The anatomy of a DQG certificate for hydroxylamine (H₂NOH) with N–O at 1.7 Å, (8e, 8o)

The model geometry is Cs, with these bond lengths in Å: N–O 1.41; N–H1, N–H2 1.02; O–H3 0.96. Angles: H1–N–O 105°, H3–O–N 104°. Dihedral: H1–N–O–H3 124°. From there N–O is set to 1.7 Å, the pieces moving rigidly. H is the Coulomb Hamiltonian of 8 electrons in the 8 natural orbitals of a ¹A′ CASSCF/cc-pVDZ solution, with 5 inner orbitals (4 a′, 1 a″) kept full. This finite model is defined by its integrals in double precision, and its lower bounds say nothing about the continuum.

Orbitals (Cs labels; main atomic weights):
1 (a′): mixed; N 2p 40%, H1/H2 1s 26%, O 2p 14%
2 (a″): σ(N–H); N 2p 60%, H1/H2 1s 39%
3 (a′): σ(O–H3); O 2p 51%, H3 1s 23%
4 (a′): σ(N–O); O 2p 56%, N 2p 42%
5 (a′): σ*(N–O); N 2p 49%, O 2p 40%
6 (a′): σ*(O–H3); H3 1s 57%, O 2p 21%, non-valence 10%
7 (a′): σ*(N–H); H1/H2 1s 52%, N 2p 18%, non-valence 10%
8 (a″): σ*(N–H); H1/H2 1s 58%, N 2p 35%

The determinant Φ with occupations |22220000⟩ lies at −130.9535 hartree. E is H's lowest singlet eigenvalue, in millihartree (mEh) from there, and −E will be called the correlation energy. Which spin and symmetry blocks of the D, Q and G conditions carry the lower bound, and which squares hold its slack?

Energy bounds are rounded outwards (lower ones down, upper ones up). The gaps and percentages that follow come from the printed numbers, except the channels' shares in Φ and Ψ, which are rounded to add up to 100%.

⟨H⟩ is linear in the one- and two-electron density matrices (the moments), so its minimum under conditions that every state obeys is a lower bound, here certified in interval arithmetic. The minimizing moments are called the optimum. With annihilators a, occupations n = a†a and their total N, ⟨B†B⟩ ≥ 0 for any linear combination B of monomials aa (D), a†a† (Q) or a†a (G). For aaa (T1) or a†aa (T2), the three-electron terms cancel in ⟨B†B + BB†⟩ ≥ 0. T2′ is ⟨B†B + CC†⟩ ≥ 0, where C is of type a†aa and B adds single annihilators to it. The moments are spin-invariant, and obey the sum rules ⟨X(N − 8)⟩ = ⟨XS_z⟩ = 0 for X = 1 or a†a. So the 8 electrons form 10 singlet and 18 triplet pairs, as do the 8 holes. The singlet operators are P(p,q) = (a_p↑a_q↓ + a_q↑a_p↓)/√2, P(p,p) = a_p↑a_p↓ and C(p,q) = (a†_p↑a_q↑ + a†_p↓a_q↓)/√2, and the triplets are represented by R(p,q) = a_p↑a_q↑ and M(p,q) = a†_p↑a_q↓. Each condition thus splits into a singlet and a triplet channel, which are matrices with a row for each operator.

Full CI (924 ¹A′ functions) gives a state Ψ with the leading weights |22220000⟩ 0.917, |22202000⟩ 0.045, |11220011⟩ 0.0054, |22020200⟩ 0.0052, |20220002⟩ 0.0047, |22111100⟩ 0.0027 and occupations 1.979, 1.976, 1.976, 1.898, 0.103, 0.023, 0.023, 0.022. Ψ proves E ≤ −136.090 and is numerically exact, so a lower bound's gap to that is its own slack. DQG gives E ≥ −144.55 in 0.3 s, a gap of 8.46 mEh, or 6.2% of the correlation energy.

The multipliers found write H − L = Σ w B†B, with L the bound and w ≥ 0 in mEh, up to the sum rules and the spin average. So in Φ the squares add up to −L = 144.55 mEh. These are the largest, with the leading terms of each normalized B (all such details are uncertified).
block | terms of B that annihilate Φ | its other terms | w | ⟨B†B⟩ in Φ | product
G singlet A′ | 0.42 C(6,6) + 0.38 C(4,5) + 0.32 C(1,3) + … | 0.29 C(3,3) − 0.25 C(2,2) + 0.11 C(5,4) − 0.11 C(1,1) + 0.08 C(4,4) + … | 2152 | 0.019 | 40.9
G singlet A′ | 0.81 C(3,6) + 0.41 C(1,6) + 0.19 C(1,7) + … | 0.12 C(4,4) + 0.10 C(6,3) + 0.09 C(5,4) − 0.08 C(3,3) + 0.04 C(6,1) + … | 1247 | 0.020 | 24.9
G singlet A′ | 0.63 C(2,8) − 0.54 C(1,7) + 0.32 C(3,7) + … | −0.14 C(3,3) + 0.11 C(2,2) + 0.09 C(8,2) − 0.08 C(7,1) + 0.06 C(5,4) + … | 1081 | 0.020 | 21.6
G triplet A′ | 0.52 M(2,8) + 0.48 M(3,6) + 0.39 M(1,6) + … | −0.07 M(5,4) − 0.06 M(8,2) − 0.05 M(6,3) + 0.04 M(7,1) − 0.04 M(7,3) + … | 715 | 0.017 | 12.2
That is 69% of the sum.

In Ψ they add up to the gap, and the bound would be exact if every B annihilated Ψ. These are the largest there.
block | terms of B that annihilate Φ | its other terms | w | ⟨B†B⟩ in Ψ | product
G singlet A′ | 0.42 C(6,6) + 0.38 C(4,5) + 0.32 C(1,3) + … | 0.29 C(3,3) − 0.25 C(2,2) + 0.11 C(5,4) − 0.11 C(1,1) + 0.08 C(4,4) + … | 2152 | 0.00036 | 0.775
G singlet A′ | 0.80 C(4,5) + 0.22 C(1,4) − 0.21 C(5,6) + … | 0.16 C(5,4) − 0.14 C(3,3) + 0.07 C(2,2) + 0.06 C(4,4) + 0.03 C(8,2) + … | 335 | 0.0017 | 0.570
G singlet A′ | 0.68 C(5,6) − 0.31 C(1,4) − 0.30 C(3,4) + … | −0.15 C(3,3) + 0.14 C(4,4) + 0.04 C(5,4) + … | 106 | 0.0052 | 0.551
G singlet A″ | 0.55 C(8,7) − 0.48 C(2,1) − 0.38 C(7,8) + … | none above 0.01 | 215 | 0.0022 | 0.473
That is 28% of the sum.

Each channel's share of those two sums, over all its squares before rounding, and the bound without it:
channel | rows | in Φ | in Ψ | E ≥ without it | factor on the gap
D singlet | 36 | 4% | 5% | −148.43 | ×1.46
D triplet | 28 | < 1% | 2% | −144.77 | ×1.03
Q singlet | 36 | 5% | 6% | −148.28 | ×1.44
Q triplet | 28 | < 1% | 5% | −144.70 | ×1.02
G singlet | 64 | 69% | 64% | −712 | ×68.1
G triplet | 64 | 22% | 18% | −155.72 | ×2.32

Without the G singlet, the optimum violates G, for example on orbitals 4 [σ(N–O)], 5 [σ*(N–O)] and 6 [σ*(O–H3)]. Take B₁ = a†₅↓a₄↓, B₂ = n₆↓ and B₃ = a†₄↑a₅↑.
rounded mean of | Ψ | optimum
B₁†B₁ = n₄↓(1−n₅↓) = n₄↓ − n₄↓n₅↓ | 0.948 | 0.711
B₂†B₂ = n₆↓ | 0.012 | 0.400
B₃†B₃ = (1−n₄↑)n₅↑ = n₅↑ − n₄↑n₅↑ | 0.050 | 0.268
B₁†B₂ = n₆↓a†₄↓a₅↓ | 0.000 | −0.162
B₁†B₃ = a†₄↓a₅↓a†₄↑a₅↑ = a†₄↑a†₄↓a₅↓a₅↑ | −0.209 | −0.403
B₂†B₃ = n₆↓a†₄↑a₅↑ | 0.000 | −0.179
For B = B₁ + B₂ + 2B₃, the last column gives ⟨B†B⟩ = 0.711 + 0.400 + 4×0.268 − 2×0.162 − 4×0.403 − 4×0.179 = −0.469, against 0.324 in Ψ.

Without the G triplet, the optimum violates G, for example on orbitals 2 [σ(N–H)] and 8 [σ*(N–H)]. Take B₁ = a†₈↑a₈↓ and B₂ = a†₂↑a₂↓.
rounded mean of | Ψ | optimum
B₁†B₁ = (1−n₈↑)n₈↓ = n₈↓ − n₈↑n₈↓ | 0.005 | 0.000
B₂†B₂ = (1−n₂↑)n₂↓ = n₂↓ − n₂↑n₂↓ | 0.005 | 0.000
B₁†B₂ = a†₈↓a₈↑a†₂↑a₂↓ = a†₂↑a†₈↓a₈↑a₂↓ | −0.003 | −0.005
In the last column B₁ has a mean square of about zero, which by Cauchy–Schwarz leaves no room for such a cross term. For B = B₁ + B₂, ⟨B†B⟩ = 0.000 + 0.000 − 2×0.005 = −0.010, against 0.004 in Ψ.

Without the D singlet, the optimum violates D, for example on orbitals 4 [σ(N–O)], 5 [σ*(N–O)] and 8 [σ*(N–H)]. Take B₁ = a₄↓a₄↑, B₂ = a₅↓a₅↑ and B₃ = a₈↓a₈↑.
rounded mean of | Ψ | optimum
B₁†B₁ = n₄↑n₄↓ | 0.944 | 0.944
B₂†B₂ = n₅↑n₅↓ | 0.047 | 0.050
B₃†B₃ = n₈↑n₈↓ | 0.006 | 0.004
B₁†B₂ = a†₄↑a†₄↓a₅↓a₅↑ | −0.209 | −0.218
B₁†B₃ = a†₄↑a†₄↓a₈↓a₈↑ | −0.002 | −0.024
B₂†B₃ = a†₅↑a†₅↓a₈↓a₈↑ | 0.001 | −0.013
For B = B₁ + 3B₂ + 3B₃, the last column gives ⟨B†B⟩ = 0.944 + 9×0.050 + 9×0.004 − 6×0.218 − 6×0.024 − 18×0.013 = −0.256, against 0.173 in Ψ.

Without the Q singlet, the optimum violates Q, for example on orbitals 1 [mixed], 4 [σ(N–O)] and 5 [σ*(N–O)]. Take B₁ = a†₅↑a†₅↓, B₂ = a†₄↑a†₄↓ and B₃ = a†₁↑a†₁↓.
rounded mean of | Ψ | optimum
B₁†B₁ = (1−n₅↑)(1−n₅↓) = 1 − n₅↑ − n₅↓ + n₅↑n₅↓ | 0.943 | 0.943
B₂†B₂ = (1−n₄↑)(1−n₄↓) = 1 − n₄↑ − n₄↓ + n₄↑n₄↓ | 0.047 | 0.050
B₃†B₃ = (1−n₁↑)(1−n₁↓) = 1 − n₁↑ − n₁↓ + n₁↑n₁↓ | 0.004 | 0.003
B₁†B₂ = a₅↓a₅↑a†₄↑a†₄↓ = a†₄↑a†₄↓a₅↓a₅↑ | −0.209 | −0.216
B₁†B₃ = a₅↓a₅↑a†₁↑a†₁↓ = a†₁↑a†₁↓a₅↓a₅↑ | −0.013 | −0.049
B₂†B₃ = a₄↓a₄↑a†₁↑a†₁↓ = a†₁↑a†₁↓a₄↓a₄↑ | 0.003 | −0.007
For B = B₁ + 3B₂ + 3B₃, the last column gives ⟨B†B⟩ = 0.943 + 9×0.050 + 9×0.003 − 6×0.216 − 6×0.049 − 18×0.007 = −0.296, against 0.124 in Ψ.

Dropping a single symmetry block of G gives these lower bounds, and factors on the gap.
symmetry | rows | singlet | triplet
A′ | 40 | −705 (×67.2) | −155.48 (×2.29)
A″ | 24 | −153.47 (×2.05) | −145.12 (×1.07)

Adding three-index channels to DQG, one at a time:
added | rows | E ≥ | gap closed | seconds
T1 doublet | 168 | −138.93 | 66% | 0.9
T1 quartet | 56 | −144.19 | 4.3% | 0.4
T2′ doublet | 520 | −136.472 | 95% | 5.2
T2′ quartet | 224 | −138.91 | 67% | 0.8
all four | 968 | −136.469 | 96% | 5.6